O(2) quantum rotors on the triangular bilayer

Each site of the infinite triangular bilayer (one layer directly above the other) has a unit vector n with 2 components, whose squared angular momentum L² has levels l². A site has 6 in-plane bonds and 1 interlayer bond.
H = ½ Σ L_i² − (1/8) Σ_in-plane n_i·n_j − (1/8) Σ_interlayer n_i·n_j.
Bound the ground-state energy per site, e.

Bounds are rounded outwards (lower ones down, upper ones up). Gaps come from the printed bounds.

Write the coupling as −(7/16)n·γn, where the matrix γ has 1/7 on in-plane bonds and 1/7 on interlayer bonds. Then −1 ≤ γ ≤ 1, and dropping L² gives e ≥ −7/16. Next give each bond the share |γ_ij| of its ends' kinetic energy. Its ground state is rotation invariant, and there it is |γ_ij| times the pendulum L² − (7/8) cos θ, with cos θ = n_i·n_j, which is tridiagonal on the zonal harmonics C_l, since cos θ C_l = ½(C_(l+1) + C_|l−1|). Its off-diagonal entries are negative, so putting any positive numbers in place of the C_l bounds it by the least ratio of a row's value to its C_l. Successive ratios C_l/C_(l−1) = 0.348, 0.103, 0.0494, 1, 1, … give at least −0.3046. The shares add up to ½ per site, so e ≥ −0.153.

Completing a square gives L_i² ≥ div F_i − F_i² for any tangent field F_i. For a matrix B = b(γ), let F_i be the part of (Bn)_i tangent to the sphere, and s = n_i·(Bn)_i. Then L_i² ≥ B_ii − s + s² − (Bn)_i², and s² − s ≥ −1/4. What is left of H is a quadratic form in unit vectors, which its extreme eigenvalue bounds, so
e ≥ ½ tr b − 1/8 − ½ max(b² + (7/8)γ),
with the trace taken per site and the maximum over −1 ≤ γ ≤ 1. Closed walks, with steps u = 1/7 and v = 1/7, give tr γ² = 6u² + v² = 1/7, tr γ³ = 12u³ = 12/343, tr γ⁴ = 90u⁴ + 36u²v² + v⁴ = 127/2401, tr γ⁵ = 360u⁵ + 120u³v² = 480/16807 and tr γ⁶ = 2040u⁶ + 1350u⁴v² + 90u²v⁴ + v⁶ ≈ 0.0296, while tr γ = 0.
b = 0.833 − 0.525γ has tr b = 0.833 and b² + (7/8)γ = 0.693889 + 0.00035γ + 0.275625γ² ≤ 0.9699, so e ≥ −0.194.
b = 0.938 − 0.521γ − 0.305γ² has tr b ≈ 0.89443 and b² + (7/8)γ = 0.879844 − 0.102396γ − 0.300739γ² + 0.31781γ³ + 0.093025γ⁴ ≤ 0.8876, so e ≥ −0.122.
b = 0.939 − 0.474γ − 0.235γ² − 0.147γ³ has tr b ≈ 0.90029 and b² + (7/8)γ = 0.881721 − 0.015172γ − 0.216654γ² − 0.053286γ³ + 0.194581γ⁴ + 0.06909γ⁵ + 0.021609γ⁶ ≤ 0.882, so e ≥ −0.116.
The spherical model's b = √(0.875 − (7/8)γ) has tr b ≥ 0.9116 by Gauss quadrature, so e ≥ −0.107, which is the spin-wave energy less 1/8.

From above, independent rotors with |ψ|² = exp(κ cos θ) have ⟨cos θ⟩ = m(κ) = I₁(κ)/I₀(κ) and energy (1/8)κm − (7/16)m². At κ = 1.6, m = 0.6199 and e ≤ −0.044. The bound from a Jastrow state, |ψ|² = exp(−1.6 × potential energy), is only −0.021.

The table collects the lower bounds, by the degree of b. Gaps to −0.044 are relative to the best trial state's |e|, 0.044.
method | e ≥ | gap | seconds
single bonds | −0.153 | 248% | –
degree 1 | −0.194 | 341% | 0.005
degree 2 | −0.122 | 177% | 0.01
degree 3 | −0.116 | 164% | 0.01
degree 5 | −0.110 | 150% | 0.02
degree 8 | −0.108 | 145% | 0.07
square root | −0.107 | 143% | 0.2
So −0.107 ≤ e ≤ −0.044. Second-order perturbation theory gives −(3 × 1/64 + 1/2 × 1/64)/2 ≈ −0.027, above a trial state. Spin waves give −7/16 + 1/2 × 0.912 ≈ 0.02, above a trial state.

With the coupling scaled, and the better lower bound's gap relative to the size of the upper bound:
factor | e ≥ (bonds) | e ≥ (square root) | e ≤ | state | gap
1/8 | −0.00299 | −0.00091 | −0.00042 | Jastrow | 117%
1/4 | −0.01183 | −0.00392 | −0.00166 | Jastrow | 136%
1/2 | −0.0447 | −0.0215 | −0.0062 | Jastrow | 247%
2 | −0.444 | −0.356 | −0.274 | product | 30%
4 | −1.123 | −0.964 | −0.874 | product | 10%
16 | −5.716 | −5.302 | −5.191 | product | 2.1%